Temple–Kato bounds from the top down for a hindered plane rotor

(a) A plane rotor has H = −d²/dθ² + V with V = (1/5) cos θ − (1/10) cos 3θ, on 2π-periodic functions and in units of its rotational constant. E₀ < E₁ < … are its levels among states even in θ. Starting from a crude lower bound on E₂, enclose E₁ and then E₀.
(b) As in (a), with V = (1/5) cos θ − (1/5) cos 3θ.
(c) As in (a), with V = (1/5) cos θ − (1/2) cos 3θ.

Bounds are rounded outwards (lower ones down, upper ones up), and energy variances are rounded up. Gaps and percentages come from the rounded numbers as printed.

(a) With c = cos θ ∈ [−1, 1], V = c/2 − 2c³/5.

Without V, level n is n². Since
  V + 1/4 = −2c³/5 + c/2 + 1/4 = (c + 5/8)²(1/2 − 2c/5) + (c/32 + 7/128) ≥ 0
min–max gives E₂ ≥ 4 − 1/4 = 15/4.

Write η for a state's mean energy and σ² for its variance. For χ = 1/10 + c, (H − 1)χ = −2c⁴/5 − c³/25 + c²/2 + c/20 − 1/10. Averaging over the normalized measure, ⟨cⁿ⁺²⟩/⟨cⁿ⟩ = (n + 1)/(n + 2) and odd moments vanish, so ⟨c²⟩ = 1/2, ⟨c⁴⟩ = 3/8, ⟨c⁶⟩ = 5/16 and ⟨c⁸⟩ = 35/128. Then
  ‖χ‖² = ⟨c² + c/5 + 1/100⟩ = 1/2 + 1/100 = 51/100
  (χ, (H − 1)χ) = ⟨−2c⁵/5 − 2c⁴/25 + 62c³/125 + c²/10 − 19c/200 − 1/100⟩ = −3/100 + 1/20 − 1/100 = 1/100
  ‖(H − 1)χ‖² = ⟨4c⁸/25 + 4c⁷/125 − 249c⁶/625 − 2c⁵/25 + 163c⁴/500 + 29c³/500 − 39c²/400 − c/100 + 1/100⟩ = 7/160 − 249/2000 + 489/4000 − 39/800 + 1/100 = 11/4000
so η₁ = 1 + (1/100)/(51/100) = 52/51 and σ₁² = (11/4000)/(51/100) − (1/51)² < 0.00501. As (H − E₁)(H − 15/4) ≥ 0, E₁ ≥ 52/51 − 0.00501/(15/4 − 52/51) > 1.0177.

Now E₁ ≥ 1 serves in Temple's inequality for the lowest level. For ψ = 1 − c/6, Hψ = c⁴/15 − 2c³/5 − c²/12 + c/3. With the same moments,
  ‖ψ‖² = ⟨c²/36 − c/3 + 1⟩ = 1/72 + 1 = 73/72
  (ψ, Hψ) = ⟨−c⁵/90 + 2c⁴/15 − 139c³/360 − 5c²/36 + c/3⟩ = 1/20 − 5/72 = −7/360
  ‖Hψ‖² = ⟨c⁸/225 − 4c⁷/75 + 67c⁶/450 + c⁵/9 − 187c⁴/720 − c³/18 + c²/9⟩ = 7/5760 + 67/1440 − 187/1920 + 1/18 = 17/2880
so η = (−7/360)/(73/72) = −7/365 and σ² = (17/2880)/(73/72) − (7/365)² < 0.00546. Thus E₀ ≥ −7/365 − 0.00546/(1 + 7/365) > −0.0246.

Since E₀ ≤ −7/365, also (H + 7/365)(H − E₁) ≥ 0, and χ gives Kato's E₁ ≤ 52/51 + 0.00501/(52/51 + 7/365) < 1.0245.

So −0.0246 ≤ E₀ ≤ −0.0191, a gap of 2.8% of the zero-point energy (0.195). Numerically (uncertified) E₀ ≈ −0.02017. On the same scale the lower bound misses it by 2.3%, and the upper by 0.55%. The interval 1.0177 ≤ E₁ ≤ 1.0245, around the numerical 1.01861, is 0.65% of the numerical spacing.

(b) With c = cos θ ∈ [−1, 1], V = 4c/5 − 4c³/5.

Without V, level n is n². Since
  V + 2/5 = −4c³/5 + 4c/5 + 2/5 = (4/5)(c + 1/2)²(1 − c) + (1/5)(c + 1) ≥ 0
min–max gives E₂ ≥ 4 − 2/5 = 18/5.

For χ = 1/8 + c, (H − 1)χ = −4c⁴/5 − c³/10 + 4c²/5 + c/10 − 1/8. Averaging over the normalized measure, ⟨cⁿ⁺²⟩/⟨cⁿ⟩ = (n + 1)/(n + 2) and odd moments vanish, so ⟨c²⟩ = 1/2, ⟨c⁴⟩ = 3/8, ⟨c⁶⟩ = 5/16 and ⟨c⁸⟩ = 35/128. Then
  ‖χ‖² = ⟨c² + c/4 + 1/64⟩ = 1/2 + 1/64 = 33/64
  (χ, (H − 1)χ) = ⟨−4c⁵/5 − c⁴/5 + 63c³/80 + c²/5 − 9c/80 − 1/64⟩ = −3/40 + 1/10 − 1/64 = 3/320
  ‖(H − 1)χ‖² = ⟨16c⁸/25 + 4c⁷/25 − 127c⁶/100 − 8c⁵/25 + 41c⁴/50 + 37c³/200 − 19c²/100 − c/40 + 1/64⟩ = 7/40 − 127/320 + 123/400 − 19/200 + 1/64 = 1/160
so η₁ = 1 + (3/320)/(33/64) = 56/55 and σ₁² = (1/160)/(33/64) − (1/55)² = 107/9075. As (H − E₁)(H − 18/5) ≥ 0, E₁ ≥ 56/55 − (107/9075)/(18/5 − 56/55) = 2159/2130 > 1.0136.

Now E₁ ≥ 1 serves in Temple's inequality for the lowest level. For ψ = 1 − c/6, Hψ = 2c⁴/15 − 4c³/5 − 2c²/15 + 19c/30. With the same moments,
  ‖ψ‖² = ⟨c²/36 − c/3 + 1⟩ = 1/72 + 1 = 73/72
  (ψ, Hψ) = ⟨−c⁵/45 + 4c⁴/15 − 7c³/9 − 43c²/180 + 19c/30⟩ = 1/10 − 43/360 = −7/360
  ‖Hψ‖² = ⟨4c⁸/225 − 16c⁷/75 + 136c⁶/225 + 86c⁵/225 − 224c⁴/225 − 38c³/225 + 361c²/900⟩ = 7/1440 + 17/90 − 28/75 + 361/1800 = 151/7200
so η = (−7/360)/(73/72) = −7/365 and σ² = (151/7200)/(73/72) − (7/365)² < 0.0204. Thus E₀ ≥ −7/365 − 0.0204/(1 + 7/365) > −0.0392.

Since E₀ ≤ −7/365, also (H + 7/365)(H − E₁) ≥ 0, and χ gives Kato's E₁ ≤ 56/55 + (107/9075)/(56/55 + 7/365) = 64321/62475 < 1.0296.

So −0.0392 ≤ E₀ ≤ −0.0191, a gap of 7.0% of the zero-point energy (0.286). Numerically (uncertified) E₀ ≈ −0.02181. On the same scale the lower bound misses it by 6.1%, and the upper by 0.95%. The interval 1.0136 ≤ E₁ ≤ 1.0296, around the numerical 1.01892, is 1.5% of the numerical spacing. Note that η₁ ≈ 1.01818 lies below E₁, so it is no upper bound.

(c) With c = cos θ ∈ [−1, 1], V = 17c/10 − 2c³.

Without V, level n is n². Since
  V + 3/4 = −2c³ + 17c/10 + 3/4 = 2(c + 1/2)²(1 − c) + (c/5 + 1/4) ≥ 0
min–max gives E₂ ≥ 4 − 3/4 = 13/4.

For χ = c, (H − 1)χ = 17c²/10 − 2c⁴. Averaging over the normalized measure, ⟨cⁿ⁺²⟩/⟨cⁿ⟩ = (n + 1)/(n + 2) and odd moments vanish, so ⟨c²⟩ = 1/2, ⟨c⁴⟩ = 3/8, ⟨c⁶⟩ = 5/16 and ⟨c⁸⟩ = 35/128. Then
  ‖χ‖² = ⟨c²⟩ = 1/2
  (χ, (H − 1)χ) = ⟨−2c⁵ + 17c³/10⟩ = 0
  ‖(H − 1)χ‖² = ⟨4c⁸ − 34c⁶/5 + 289c⁴/100⟩ = 35/32 − 17/8 + 867/800 = 21/400
so η₁ = 1 and σ₁² = (21/400)/(1/2) = 21/200. As (H − E₁)(H − 13/4) ≥ 0, E₁ ≥ 1 − (21/200)/(13/4 − 1) = 143/150 > 0.953.

Now E₁ ≥ 11/12 serves in Temple's inequality for the lowest level. For ψ = 1, Hψ = 17c/10 − 2c³. With the same moments,
  (ψ, Hψ) = ⟨−2c³ + 17c/10⟩ = 0
  ‖Hψ‖² = ⟨4c⁶ − 34c⁴/5 + 289c²/100⟩ = 5/4 − 51/20 + 289/200 = 29/200
so η = 0 and σ² = 29/200. Thus E₀ ≥ −(29/200)/(11/12) = −87/550 > −0.159.

Since E₀ ≤ 0, also H(H − E₁) ≥ 0, and χ gives Kato's E₁ ≤ 1 + (21/200)/(1) = 221/200 = 1.105.

So −0.159 ≤ E₀ ≤ 0.000, a gap of 28% of the zero-point energy (0.570). Numerically (uncertified) E₀ ≈ −0.0334. On the same scale the lower bound misses it by 22%, and the upper by 5.9%. The interval 0.953 ≤ E₁ ≤ 1.105, around the numerical 1.0079, is 15% of the numerical spacing. Note that η₁ ≈ 1.0000 lies below E₁, so it is no upper bound.